Closed-form bounds for a benzenoid C₂₆H₁₆ hydrocarbon of six rings in the Hubbard model

The molecule is C₂₆H₁₆, with the SMILES c1ccc2c(c1)ccc1ccc3c(ccc4ccc5ccccc5c43)c12. Its 26 carbons, numbered in that order, have one π orbital each, and the 31 bonds are 1–2–3–4–5–6, 7–8–…–25, 1–6, 4–26, 5–7, 9–26, 12–25, 13–26, 16–25 and 19–24. The Hamiltonian is H = −t Σ hᵢⱼ + U Σ nᵢ↑nᵢ↓, where hᵢⱼ = Σσ (c†ᵢσ cⱼσ + h.c.) hops along a bond. Here t = 1 and U = 3, so energies are in units of t.

We bracket E₀, the lowest energy of this finite lattice model with 26 π electrons, from the bond graph and its spectrum. Working figures are rounded, while bounds come from interval arithmetic.

Bounds are rounded outwards (lower ones down, upper ones up), and working figures to the nearest. Gaps and percentages come from the printed bounds, and a percentage after “at least” is rounded down.

The graph is bipartite, with the 13 atoms 1, 3, 5, 8, 10, 12, 14, 16, 18, 20, 22, 24 and 26 on one sublattice and 13 on the other, so by Lieb's theorem the ground state has spin 0. Its adjacency matrix A has no zero eigenvalues, and the eigenvalues are ±x, where y = x² solves y¹³ − 31y¹² + 419y¹¹ − … − 441 = 0. So x = 2.5684, 2.3693, 2.0550, 1.8195, 1.5762, 1.4632, 1.3522, 1.2058, 1.1436, 0.9378, 0.7287, 0.5823 and 0.5393. Dropping the repulsion gives E₀ ≥ −2Σx ≥ −36.683.

At half filling the repulsion equals 1.5Σ(nᵢ − 1)². Give each atom all of its repulsion and half of each hop. Its d neighbours act as one orbital with hopping √d/2, so that star's lowest energy is 0.75 − √(0.5625 + d). With 16 of degree 2 and 10 of degree 3, E₀ ≥ −16×0.8508 − 10×1.1375 = −24.9878.

Langer and Mattis's bound splits H − 19.5 by spin, into two copies of Tσ + 0.75Σsᵢ(nᵢσ − ½), where Tσ is one spin's hopping and sᵢ = 2nᵢ,−σ − 1 = ±1 is conserved. With s the diagonal matrix of those signs, each is at least −½tr√(A² + 0.5625 − 0.75(As + sA)). Changing sign on one sublattice reverses only the last term, so by concavity it can be dropped:
E₀ ≥ 19.5 − tr√(A² + 0.5625) ≈ 19.5 − 2(2.6757 + 2.4852 + 2.1876 + 1.9680 + 1.7455 + 1.6442 + 1.5463 + 1.4200 + 1.3676 + 1.2008 + 1.0457 + 0.9495 + 0.9238) = −22.8198, and the certified bound is E₀ ≥ −22.820.

For upper bounds, let the two spins fill the negative levels of −A with opposite staggered potentials ±Δ. At Δ = 0.8, with ω = √(x² + Δ²), each eigenvalue ±x contributes −x²/ω to the hopping energy and Δ/ω to the total staggered moment.

x | eigenvalues | ω | x²/ω | Δ/ω
2.5684 | 2 | 2.6901 | 2.4522 | 0.2974
2.3693 | 2 | 2.5007 | 2.2448 | 0.3199
2.0550 | 2 | 2.2052 | 1.9150 | 0.3628
1.8195 | 2 | 1.9876 | 1.6656 | 0.4025
1.5762 | 2 | 1.7676 | 1.4055 | 0.4526
1.4632 | 2 | 1.6676 | 1.2839 | 0.4797
1.3522 | 2 | 1.5711 | 1.1638 | 0.5092
1.2058 | 2 | 1.4470 | 1.0048 | 0.5529
1.1436 | 2 | 1.3956 | 0.9371 | 0.5732
0.9378 | 2 | 1.2327 | 0.7134 | 0.6490
0.7287 | 2 | 1.0821 | 0.4907 | 0.7393
0.5823 | 2 | 0.9895 | 0.3427 | 0.8085
0.5393 | 2 | 0.9648 | 0.3015 | 0.8292

The hopping energy is −31.8420, and the moment per atom is m = 0.53663. Each atom's double occupancy is (1 − mᵢ²)/4, and uneven moments only lower the total, so this spin-density wave's repulsion is at most 19.5(1 − m²) ≈ 13.8846, and E₀ ≤ −17.957. A self-consistent unrestricted determinant reaches −17.998, with |n↑ − n↓| = 0.59 (6, 7, 8, 10, 11, 14, 15, 17, 18, 20), 0.58 (3, 23), 0.57 (1, 2, 21, 22), 0.49 (25, 26), 0.47 (4, 12, 13, 24) and 0.46 (5, 9, 16, 19) on the atoms in brackets.

The free determinant Φ can also be mixed with Σ(nᵢ↑ − ½)(nᵢ↓ − ½)Φ. Φ's bond orders pᵢⱼ = (sign A)ᵢⱼ are 0.618 (1–2), 0.711 (1–6), 0.707 (2–3), 0.580 (3–4), 0.534 (4–5), 0.485 (4–26), 0.571 (5–6), 0.517 (5–7), 0.764 (7–8), 0.519 (8–9), 0.533 (9–10), 0.567 (9–26), 0.747 (10–11), 0.542 (11–12), 0.549 (12–13) and 0.502 (12–25) up to symmetry. Before rounding, they have Σp⁴ = 4.4629 over all pairs and Σp³ = 6.8766 over bonds. By Wick's theorem the new state has norm² v = (26 + 2×4.4629)/16 = 2.1829, and lies (36.6826 + 2×6.8766)/(4v) = 5.7762 above Φ. This two-state mixture has about −17.1826 + 2.8881 − √(2.8881² + 9v), and gives E₀ ≤ −19.584.

A product of singlets puts the six-electron ground state on the hexagons {1, 2, 3, 4, 5, 6}, {9, 10, 11, 12, 13, 26} and {16, 17, 18, 19, 24, 25} (at most −4.4333 each) and the two-electron one on 7–8, 14–15, 20–21 and 22–23 (1.5 − √6.25 = −1.0000 each). The other nine bonds average to zero, so E₀ ≤ −17.299.

With the two-state mixture, −22.820 ≤ E₀ ≤ −19.584, a gap of 17% of that state's binding energy from separate atoms. A matrix-product state of bond dimension 200 reaches −20.914, so at least 41% of that gap is on the upper side. The ground state is also a trial state at any other U′, with energy E₀ + (U′ − 3)D, where D = Σ⟨nᵢ↑nᵢ↓⟩. Langer and Mattis's bound is −30.893 at U′ = 1 and −15.845 at U′ = 6, so (−15.845 + 20.914)/3 ≤ D ≤ (−20.914 + 30.893)/2. The mean double occupancy D/26 therefore lies between 0.064 and 0.192.